A lower bound from overlapping impurity models for squaric acid in the Hubbard model

The molecule is C₄H₂O₄, with the SMILES O=C1C(O)=C(O)C1=O. Its eight heavy atoms, numbered in that order, have one π orbital each, and the eight bonds are 1–2–3–4, 5–6, 7–8, 2–7, 3–5 and 5–7. The Hamiltonian is H = −t Σ hᵢⱼ + Σ εᵢnᵢ + U Σ nᵢ↑nᵢ↓, where hᵢⱼ = Σσ (c†ᵢσ cⱼσ + h.c.) hops along a bond. Here t = 1 and U = 4, so energies are in units of t. The site energy εᵢ is −1 on oxygens 1 and 8, −4 on oxygens 4 and 6, and 0 elsewhere.

We bound E₀, the lowest energy of this finite lattice model with 10 π electrons, by writing H as small impurity models plus free electrons.

Bounds are rounded outwards (lower ones down, upper ones up, after a tiny safety margin that can shift even round values). Gaps and their percentages come from the printed numbers.

The Hückel levels are −4.333, −4.200, −2.299, −1.471, −0.844, 0.434, 0.476 and 2.237, so 10 free electrons close a shell below a gap of 1.278. The best determinant found, which breaks spin symmetry with |n↑ − n↓| up to 0.85, gives −13.203 and a Lanczos vector of spin 0 over 3136 determinants gives E₀ ≤ −13.897. The difference, 0.694, serves as the correlation energy.

Let P be the spin-summed density matrix of free electrons at a temperature τ, with the two-electron atoms 4 and 6 raised by U/2. For τ = 0.5, the best of seven tried for single atoms, the chemical potential is −0.18 and the occupations, each rounded from its full value, are 1.99, 1.97, 1.95, 1.85, 1.44, 0.39 (×2) and 0.01. In P, atom i is tied to just one other orbital, its bath fᵢ ∝ Σ Pᵢⱼcⱼ over j ≠ i. Since 4n↑n↓ = 2(n − 1)² + 2(n − 1), we take from H, for each atom, the two-orbital piece 2(nᵢ − 1)² − vΣσ(c†ᵢσfᵢσ + h.c.) + a(nᵢ − 1) + b(Σσ f†ᵢσfᵢσ − 1), with fᵢ normalized. What remains has no interaction, and the lowest energies of all the parts add up to a lower bound, although the fᵢ overlap. A piece's lowest energy is taken over all electron numbers. Below, fᵢ is row i of 100P, rounded and without its smallest entries, for the first of the equivalent atoms; v, a and b are tuned; and the slack is the piece's mean in the symmetry-averaged trial state less its bound.

atoms | fᵢ ∝ | v | a | b | energy ≥ | slack
1, 8 | 56c₂ − 15c₅ − 6c₈ + 5c₆ − 4c₃ − 4c₇ − 3c₄ | 0.42 | −1.08 | −0.21 | −0.3491 | 0.039
2, 7 | 56c₁ + 41c₃ + 39c₇ + 12c₅ − 11c₆ − 7c₄ − 4c₈ | 0.64 | −0.22 | −0.46 | −0.6300 | 0.100
3, 5 | 44c₅ + 42c₄ + 41c₂ − 15c₈ + 12c₇ − 7c₆ − 4c₁ | 0.44 | −0.23 | −0.24 | −0.3321 | 0.125
4, 6 | 42c₃ − 11c₇ − 7c₂ − 7c₅ + 5c₈ − 3c₁ | 0 | −2 | 0 | −0.0001 | 0.001

The 8 pieces add up to at least −2.6226. H's one-body matrix less theirs has eigenvalues e = −2.226, −2.119, 0.054, 0.337, 0.338, 0.345, 0.354 and 1.796, and the remainder is Σ e(n − 1) over those orbitals, plus Σεᵢ + (U/2)(10 − 8) = −6. With 10 electrons Σ e(n − 1) is at least −6.112, so E₀ ≥ −6 − 6.112 − 2.6226 = −14.7346. The 8 pieces' slacks add up to 0.530, which is 63% of the 0.8376 between this and the upper bound. The pieces take so much hopping that the gap at the Fermi level shrinks from 1.278 to 0.007 in the remainder.

With P unrounded, τ sets how far the baths reach. A piece can also be a bond with its baths (orthogonalized to it and each other), any one-body terms and tuned shares of U. Each bound is found and verified in about 0.1 s for atoms and 0.5 s for bonds, and gaps are shares of the correlation energy.

τ | neighbours' share of Σ Pᵢⱼ², i ≠ j | E₀ ≥ from 8 atoms | gap | E₀ ≥ from 8 bonds | gap
0.1 | 75% | −15.115 | 176% | −14.142 | 35%
0.2 | 79% | −14.989 | 157% | −14.139 | 35%
0.3 | 85% | −14.861 | 139% | −14.137 | 35%
0.5 | 93% | −14.716 | 118% | −14.115 | 31%
0.7 | 96% | −14.720 | 119% | −14.105 | 30%
1 | 99% | −14.821 | 133% | −14.115 | 31%
2 | 99.7% | −15.014 | 161% | −14.145 | 36%

At τ = 0.7, the 12 connected triples with their baths (up to six orbitals, 19 s) give E₀ ≥ −13.993, a gap of 14%. Without baths, the bounds and gaps are −17.695 (547%) for atoms, −15.969 (299%) for bonds, −15.112 (175%) for triples and −14.339 (64%) for connected sets of four. At best, −13.993 ≤ E₀ ≤ −13.897.